The saturation field of a spin-½ Heisenberg strip with three sites, two pentagons and one hexagon per cell

Each cell n ∈ ℤ has spins aₙ, bₙ and cₙ of length ½ (ħ = 1), and

H = H₀ − h Sᶻ_total, with H₀ = Σₙ [2 (aₙ·bₙ + aₙ·bₙ₊₁) − bₙ·cₙ₊₁ − cₙ·aₙ₊₂ − cₙ·cₙ₊₁].

Bracket h_sat, the least h at which the polarized state is a ground state.

Bounds are rounded outwards (lower ones down, upper ones up), but values after ≈ are rounded to the nearest.

The polarized state has ⟨H₀⟩ = 2 × 2 × 1/4 − 3 × 1/4 = 0.25 per cell. A magnon (one spin lowered by a step) of momentum k costs an eigenvalue of h + T, where the Hermitian matrix T has

T_aa = −1.5, T_bb = −1.5, T_cc = 2 − cos k, T_ab = 1 + e^(ik), T_ac = −0.5 e^(−2ik), T_bc = −0.5 e^(ik).

With u = cos k, det(h + T) = h³ − uh² − h² + uh − 6.25h + 4u⁴ + 2u³ − 2u² − 5.75u + 1.75. This is h(h − 3.5)(h + 1.5) at k = 0 and (h − 1.5)(h² + 1.5h − 5) at k = π. Over all k, the largest root in h occurs at k ≈ 0.116π. Below it a magnon lowers the energy, so h_sat ≥ h₁ ≈ 3.506358.

For each spin let ν = ½ − Sᶻ and β = S⁺. Then, summing the quadratic form over sites, H = const + β†(h + T)β + V, with

V = Σₙ [2 [ν(aₙ)ν(bₙ) + ν(aₙ)ν(bₙ₊₁)] − ν(bₙ)ν(cₙ₊₁) − ν(cₙ)ν(aₙ₊₂) − ν(cₙ)ν(cₙ₊₁)].

Magnons attract through ν(bₙ)ν(cₙ₊₁), ν(cₙ)ν(aₙ₊₂) and ν(cₙ)ν(cₙ₊₁), so h₁ might not suffice.

From above, H is the sum of the translates of

K = a₂·b₂ + a₃·b₃ + 2 a₂·b₃ − b₂·c₃ − c₁·a₃ − (1/2) (c₁·c₂ + c₂·c₃) − h[(1/2) (aᶻ₂ + aᶻ₃ + bᶻ₂ + bᶻ₃) + (1/3) (cᶻ₁ + cᶻ₂ + cᶻ₃)],

whose polarized state lies below all its states with 1, 2, 3 and 4 magnons beyond h ≈ 5.2001, 2.970, 2.098 and 1.646 respectively (no larger number needs more than the highest of these), so h_sat ≤ 5.201. Adding to K the best terms that cancel between translates gives 3.50636.

So 3.50635 ≤ h_sat ≤ 3.50636, which is within 0.00001 of h₁. The upper bound comes from K with the best terms added, by a separate certificate that is not printed.

With coupling g on bₙ·cₙ₊₁ + cₙ·aₙ₊₂ + cₙ·cₙ₊₁, the cluster a₁…c₃ confirms each h₁ as h_sat to 0.00001:

g | h₁ | reached at
−0.25 | 3.875 | k = 0
−0.5 | 3.75 | k = 0
−1.5 | 3.3292 | k ≈ 0.191π
−2 | 3.1949 | k ≈ 0.216π
−3 | 2.9870 | k ≈ 0.234π